Freezing one spin at a time: a lower bound for a 10-site piece of the triangular lattice in the Hubbard model

The sites, with one orbital each, lie on a triangular grid:

     1   2
   3   4   5
 6   7   8   9
      10

The 18 nearest-neighbour bonds are 1–2, 3–4–5, 6–7–8–9, 1–3, 1–4, 2–4, 2–5, 3–6, 3–7, 4–7, 4–8, 5–8, 5–9, 7–10 and 8–10. The Hamiltonian is H = −t Σ hᵢⱼ + U Σ nᵢ↑nᵢ↓, where hᵢⱼ = Σσ (c†ᵢσ cⱼσ + h.c.) hops along a bond. Here t = 1 and U = 1, so energies are in units of t.

We bound E₀, the lowest energy of this finite lattice model with eight electrons, from below using only 10×10 matrices.

Bounds are rounded outwards (lower ones down, upper ones up), unless marked “about”. Gaps and percentages come from the printed numbers.

The one-electron levels are −4.041, −1.879, −1.707, −0.331, 0.347, 0.605, 1.384, 1.532, 2 and 2.089, so eight free electrons close a shell below a gap of 0.678. Minimizing the one-body part and the interaction separately gives about −15.92. From above, the best determinant found gives −14.2846 and a Lanczos vector of spin 0 over 44,100 determinants gives E₀ ≤ −14.4157, a correlation energy of 0.1311.

Every multiplet has a state with four electrons of each spin. Write H = H↑ + H↓, where H↑ has the up spins' one-body terms and half of the interaction. The down electrons don't move in H↑ (a Falicov–Kimball model), so its minimum is found by freezing them on four sites, raising those by 0.5, and filling the lowest four levels. H↓ has the same minimum. There are 210 patterns, in 110 symmetry classes, and all were bounded in interval arithmetic in <0.01 s. These are the lowest eight and the highest two. A bond is cut if just one of its ends holds a frozen electron.

frozen on | equivalent patterns | bonds cut | moving electrons there | energy ≥
{1, 4, 5, 7} | 2 | 12 | 1.21 | −7.2977
{1, 2, 4, 7} | 2 | 9 | 1.26 | −7.2970
{1, 2, 3, 4} | 2 | 6 | 1.26 | −7.2966
{1, 4, 5, 6} | 2 | 11 | 1.17 | −7.2947
{1, 3, 4, 5} | 2 | 9 | 1.22 | −7.2930
{2, 3, 4, 7} | 2 | 10 | 1.24 | −7.2919
{1, 4, 7, 8} | 2 | 11 | 1.25 | −7.2914
{1, 4, 6, 8} | 2 | 12 | 1.19 | −7.2901
{6, 7, 9, 10} | 2 | 7 | 1.56 | −7.1098
{3, 6, 9, 10} | 2 | 8 | 1.62 | −7.0926

With {1, 4, 5, 7} frozen, the filled levels are −3.769, −1.739, −1.511 and −0.278, and the next is 0.480. Before rounding, the filled levels add up to the table's first energy, so E₀ ≥ 2×(−7.2977) = −14.5954. That closes 88% of the distance from −15.92 to the upper bound and leaves 137% of the correlation energy.

Nothing yet makes the frozen and the moving electrons share one density, as the two spins do at Sᶻ = 0 in any multiplet. Adding Σ wᵢ(nᵢ↑ − nᵢ↓) to H↑ and subtracting it from H↓ leaves H unchanged, and keeps the halves mirror images. A moving electron now pays wᵢ and a frozen one −wᵢ. The table gives mean densities per spin and site for the pattern above, each rounded on its own, and tuned values of w, with w₁ = 0.

equivalent sites | frozen | moving | trial state | w
1, 2 | 1/2 | 0.35 | 0.35 | 0
3, 5 | 1/2 | 0.37 | 0.40 | 0.02
4 | 1 | 0.28 | 0.31 | −0.01
6, 9 | 0 | 0.49 | 0.45 | 0.03
7, 8 | 1/2 | 0.37 | 0.39 | 0.03
10 | 0 | 0.56 | 0.49 | 0.07

lowest patterns now | bonds cut | filled levels' sum ≥ | Σw over the pattern | energy ≥
{1, 6, 7, 8} | 11 | −7.1508 | 0.09 | −7.2408
{4, 6, 7, 8} | 10 | −7.1602 | 0.08 | −7.2402
{1, 5, 6, 7} | 12 | −7.1597 | 0.08 | −7.2397
{2, 3, 7, 8} | 13 | −7.1592 | 0.08 | −7.2392
{1, 4, 6, 8} | 12 | −7.1890 | 0.05 | −7.2390
{1, 5, 6, 8} | 12 | −7.1587 | 0.08 | −7.2387

So E₀ ≥ 2×(−7.2408) = −14.4816, and the gap shrinks by 63%, to 50% of the correlation energy. For other U and electron numbers N the same steps give:

U | N | a lowest pattern at w = 0 | bonds cut | E₀ ≥ | with tuned w | E₀ ≤ (determinant)
−4 | 8 | {1, 5, 6, 10} | 11 | −25.390 | −25.143 | −23.103
0.5 | 8 | {1, 2, 4, 7} | 9 | −15.241 | −15.155 | −15.099
2 | 8 | {1, 4, 5, 6} | 11 | −13.543 | −13.362 | −12.662
4 | 8 | {1, 4, 5, 6} | 11 | −11.965 | −11.787 | −9.973
8 | 8 | {4, 5, 6, 10} | 12 | −10.051 | −9.989 | −7.166
16 | 8 | {1, 5, 6, 10} | 11 | −8.581 | −8.438 | −5.234
1 | 2 | {6} | 2 | −8.054 | −7.960 | −7.944
1 | 4 | {1, 10} | 5 | −11.726 | −11.489 | −11.365
1 | 6 | {6, 9, 10} | 6 | −14.662 | −14.426 | −14.326
1 | 10 | {3, 4, 5, 7, 8} | 10 | −13.264 | −12.949 | −12.645
1 | 12 | {1, 3, 4, 5, 7, 8} | 9 | −11.054 | −10.476 | −10.289
1 | 14 | {1, 2, 3, 4, 6, 7, 8} | 6 | −6.819 | −6.512 | −6.241